Weighted clusters for the SU(4) Heisenberg model on the ruby lattice with centred hexagons, J = (1, 1, 1)

SU(4) spins, each with four colours, sit on the infinite ruby lattice with centred hexagons. Its 2D cell has seven sites (A, B1 to B6), and B5(0,1) is B5 shifted by (0,1) cells. Each cell's 18 bonds form three symmetry classes:
class 1, J₁ = 1: B1–B2, B1–B3, B2–B3, B4–B5, B4–B6, B5–B6 (making triangles)
class 2, J₂ = 1: B1–B4, B1–B5(0,1), B2–B4(1,0), B2–B6(0,1), B3–B5(1,0), B3–B6 (making hexagons)
class 3, J₃ = 1: A–B1, A–B2(−1,0), A–B3(−1,1), A–B4, A–B5(0,1), A–B6(−1,1) (spokes, making six-arm stars)
H = Σ J Pᵢⱼ counts each bond once. Pᵢⱼ swaps two sites' colours. Bound the ground-state energy per site, e.

Bounds are rounded outwards (lower ones down, upper ones up). Unless stated otherwise, gaps and percentages come from the printed numbers.

Let p₁, p₂, p₃ be the means of ⟨P⟩ over each class. Then e = (6/7)p₁ + (6/7)p₂ + (6/7)p₃. The contents of Young diagrams with at most four rows show 2p₁ + 2p₂ + p₃ ≥ −3 on a five-arm star (B1, A, B2, B3, B4, B5(0,1)) and 6p₃ ≥ −3 on a six-arm star (A, B1, B4, B2(−1,0), B5(0,1), B3(−1,1), B6(−1,1)). Multiplying by 3/7 and 1/14 and summing gives e ≥ −1.5000.

Any state bounds e from above. These repeat a unit along the given cell vectors, perhaps with commuting or disjoint gates on top, so that interval arithmetic can evaluate them on the infinite lattice.
optimized unit | repeated by | e ≤
seven unentangled spins | (1,0) (0,1) | 10⁻⁶
three 7-site clusters | (1,1) (1,−2) | −0.8810
three 7-site clusters joined by six 2-site gates | (1,1) (1,−2) | −0.8915

For Anderson's cluster bound, spread one cell's total couplings, 6 for p₁, 6 for p₂ and 6 for p₃, over the matching terms in a cluster, to make an operator W. Averaged over its symmetry copies, ⟨W⟩ = 7e in the ground state, so e ≥ λ/7 for its lowest eigenvalue λ. The weights can be tuned, and other terms added with weights that cancel over equivalent places, since neither changes that average. These are four of 20 clusters tried with tuned weights, each the best trade-off of bound and simplicity in its size range, except II, picked as a weaker contrast:
I, A with four of its six neighbours and two further sites: A, B1, B4, B5(0,1), B6(−1,1), B2, B3
II, a triangle with two of its eight neighbours and two further sites: A, B1, B4, B2(−1,0), B5(0,1), B3(−1,0), B6(0,1)
III, A with its six neighbours and two further sites: A, B1, B4, B5(0,1), B6(−1,1), B2(−1,0), B3(−1,1), B2, B3
IV, A with five of its six neighbours and four further sites: A, B1, B4, B5(0,1), B2(−1,0), B3(−1,1), B2, B3, B6, B6(0,1)

The table has certified lower bounds on e, with the number of free weights in brackets. The gap is from a row's best bound to the best trial state's energy, relative to 1.5344, that state's depth below the infinite-temperature energy 9/14.
cluster | sites | bonds by class | equal weights | tuned weights | added pair terms | added three-site terms | gap | seconds
I | 7 | 3+2+4 | −1.8150 | −1.5367 (3) | −1.5360 (4) | −1.5351 (5) | 42% | 0.3
II | 7 | 2+3+4 | −1.9693 | −1.8931 (2) | none free | −1.8931 (3) | 65% | 0.3
III | 9 | 3+6+6 | −1.7663 | −1.4738 (6) | −1.4486 (10) | not run | 36% | 1
IV | 10 | 5+6+5 | −1.5420 | −1.4149 (6) | −1.3538 (13) | not run | 30% | 4
On IV, tuned weights close 20% of the gap from −1.5420 and added pair terms 9.4%.

Number the sites of IV from 1 to 10. Each row's terms share its weight evenly.
for | terms | equal weight | mean in a ground state of that W | tuned weight
p₁ | 2–7, 2–8 | 2.4 | −0.759 | 4.02
p₁ | 3–9, 4–10 | 2.4 | −0.796 | 1.65
p₁ | 7–8 | 1.2 | −0.785 | 0.33
p₂ | 2–3, 2–4 | 2 | −0.171 | 4.1
p₂ | 3–5, 4–6 | 2 | −0.892 | 0.87
p₂ | 7–10, 8–9 | 2 | −0.428 | 1.03
p₃ | 1–2 | 1.2 | −0.148 | 2.69
p₃ | 1–3, 1–4 | 2.4 | −0.523 | 1.79
p₃ | 1–5, 1–6 | 2.4 | −0.710 | 1.52
Equal weights let p₂ be −0.892 on 3–5 but −0.171 on the equivalent 2–3. Tuning gives these two terms the weights 0.44 and 2.1, and both means become −0.535 in a mixture of the tuned W's lowest states. For the Young diagrams [3,3,2,2], [3,3,3,1], [4,2,2,2], [4,3,2,1], [5,2,2,1], W's lowest levels are −9.9045, −9.9014, −9.7345, −9.5336, −9.2378, and no other sector goes below the least of them. With these rounded weights, interval Cholesky factorization proves W ≥ −9.9045, so e ≥ −1.4150. The table's −1.4149 comes from a separate certificate, with the weights tuned to seven decimals.

That optimum still tells apart operators that the lattice makes equivalent. Added terms equalize the sets (a), (b) and (c) in turn, each the best of up to four tried, using five of the seven further free weights.
set | added terms | mean just before its turn | weight
(a) | P on 3–7, 4–8 | 0.169 | 0.061
(a) | P on 5–9, 6–10 | −0.473 | −0.28
(a) | P on 7–9, 8–10 | 0.411 | 0.219
(b) | P on 2–5, 2–6 | 0.323 | 0.333
(b) | P on 3–4 | 0.316 | −0.039
(b) | P on 5–6 | −0.543 | −0.294
(c) | P on 2–9, 2–10 | 0.318 | 0.353
(c) | P on 3–8, 4–7 | −0.106 | −0.353
The nine earlier weights are now 3.971, 1.921, 0.108, 4.382, 0.711, 0.907, 2.053, 1.736, 2.211. With this rounding, W ≥ −9.4785, so e ≥ −1.3541, a gain of 0.0609. With unrounded weights, the three steps bring 48%, 33% and 19% of the gain. The table's −1.3538 comes from a separate certificate, with all 13 free weights tuned to seven decimals.

The best lower bound is the table's entry for IV with added pair terms, whose certificate isn't printed. So −1.3538 ≤ e ≤ −0.8915, which is 0.8915 to 1.3538 below the unentangled state's 0.
uncertified mean | optimum of cluster IV | best trial state | difference × coefficient in e
p₁ | −0.5504 | 0.2100 | 0.6518
p₂ | −0.5083 | −0.7559 | −0.2122
p₃ | −0.5207 | −0.4943 | 0.0226
The last column adds up to 0.4622, which differs from cluster IV's gap of 0.4623 owing to rounding.

Retuning cluster I, without added terms, at other values of J₂ gives these bounds, beside its uncertified means:
J₂ | e ≥ | p₁ | p₂ | p₃
0.25 | −1.2726 | −0.92 | 0.06 | −0.58
0.5 | −1.3161 | −0.80 | −0.39 | −0.54
0.75 | −1.4150 | −0.67 | −0.53 | −0.59
1.25 | −1.7161 | −0.25 | −0.92 | −0.60
1.5 | −1.9175 | −0.21 | −0.95 | −0.59
2 | −2.3319 | −0.17 | −0.98 | −0.59
Used as a trial state at another J₂, the original ground state has energy e + ((6/7)p₂)(J₂ − 1), which can't be below that row's bound. Since e ≤ −0.8915, J₂ = 0.25 gives p₂ ≤ (−1.2726 + 0.8915)/(−9/14) ≤ 0.593.